Sharing out the kinetic energy in H₈⁷⁺ as a piece of the face-centred cubic lattice

Nuclei 1–8, each of charge 1, are fixed at (0,0,1), (0,1,0), (0,2,1), (1,0,0), (1,2,0), (2,0,1), (2,1,0) and (2,2,1), in units of 1.2/√2. An electron in ℝ³, at distances r₁, …, r₈ from them, has H = −½Δ − 1/r₁ − … − 1/r₈ in atomic units. How well do fragments of fewer than 8 nuclei bound its ground energy E from below?

Bounds are rounded outwards (lower ones down, upper ones up). Gaps, and the percentages of them closed, come from the printed bounds.

The point group C₄v makes the sites within {1,3,6,8} and {2,4,5,7} equivalent. The distances are
site | to 1 | to 2 | to 3 | to 4 | to 5 | to 6 | to 7 | to 8
1 | 0 | 1.2 | 1.70 | 1.2 | 2.08 | 1.70 | 2.08 | 2.4
2 | 1.2 | 0 | 1.2 | 1.2 | 1.2 | 2.08 | 1.70 | 2.08

If H is an average of Hamiltonians with charges on fewer sites, E is at least the average of their ground energies, since H's ground state is a trial state for each of these fragments. If each fragment's weight is shared among its images under C₄v, it's enough to match the total charges 4 on {1,3,6,8} and 4 on {2,4,5,7}. Single atoms do best with charge 8 each and the weights 1/2 and 1/2, which gives E ≥ −32. For more sites, a search with linear programs picks weights, and charges in steps of 0.5. Beyond pairs it skips some sets of sites, favouring the most spread out. Pairs are certified in spheroidal coordinates, larger fragments by Birman–Schwinger.

With nearest-neighbour pairs:
−½Δ − 4/r₁ − 4/r₂ (sites 1.2 apart) ≥ −11.79, weight 1
Its images average to H, so E ≥ −11.79.

With all pairs:
−½Δ − 4/r₁ − 4/r₅ (sites 2.08 apart) ≥ −9.96, weight 1
Its images average to H, so E ≥ −9.96.

With triples:
−½Δ − 2.5/r₁ − 2.5/r₃ − 2.5/r₇ (sites 1.70, 2.08, 2.08 apart) ≥ −6.16, weight 2/7
−½Δ − 3/r₁ − 3/r₃ − 3/r₇ ≥ −8.01, weight 1/7
−½Δ − 3/r₁ − 2.5/r₅ − 2.5/r₇ (sites 2.08, 2.08, 1.2 apart) ≥ −7.24, weight 4/7
The charges add up: (2/7)(5) + (1/7)(6) + (4/7)(3) = 4 on {1,3,6,8}; (2/7)(2.5) + (1/7)(3) + (4/7)(5) = 4 on {2,4,5,7}. So E ≥ −(2/7)(6.16) − (1/7)(8.01) − (4/7)(7.24) ≥ −7.05.

With quadruples:
−½Δ − 2/r₁ − 2/r₂ − 2/r₇ − 2/r₈ (sites 1.2, 2.08, 2.4, 1.70, 2.08, 1.2 apart) ≥ −6.38, weight 1
Its images average to H, so E ≥ −6.38.

All 8 nuclei together, with 14 Sturmian shells each, give −5.8681 ≤ E ≤ −5.8654 in 1.6 s. Gaps are measured from −5.8654.
fragments | site sets tried | lower | gap/(−E) | previous gap closed | added time
atoms | 2 | −32 | 446% | – | –
nearest-neighbour pairs | 2 | −11.79 | 101% | 77% | 70 ms
all pairs | 6 | −9.96 | 70% | 31% | 0.2 s
triples | 6 | −7.05 | 20% | 71% | 20 s
quadruples | 5 | −6.38 | 8.8% | 57% | 21 s

By weight, the chosen pairs are 2.08 apart, against 1.64 over all 28 pairs. Searching again without one pair and its equivalents takes −9.96 to −10.08 for {1,5}. The pair bound lets each fragment choose its own state, with these uncertified moments:
state | ⟨−½Δ⟩ | ⟨1/r⟩ at 1,3,6,8 | ⟨1/r⟩ at 2,4,5,7
{1,5}, charges 4, 4 | 7.83 | 2.22 | 2.22
all 8 | 1.2 | 0.751 | 1.01
On average they pay 7.83 of kinetic energy for 17.8 of attraction, where the real state pays 1.2 for 7.1.

The nuclei repel by at least 18.21, so the −11.79 from nearest-neighbour pairs, unlike the atoms' bound, puts this geometry above −0.5, the energy of hydrogen and 7 distant bare nuclei.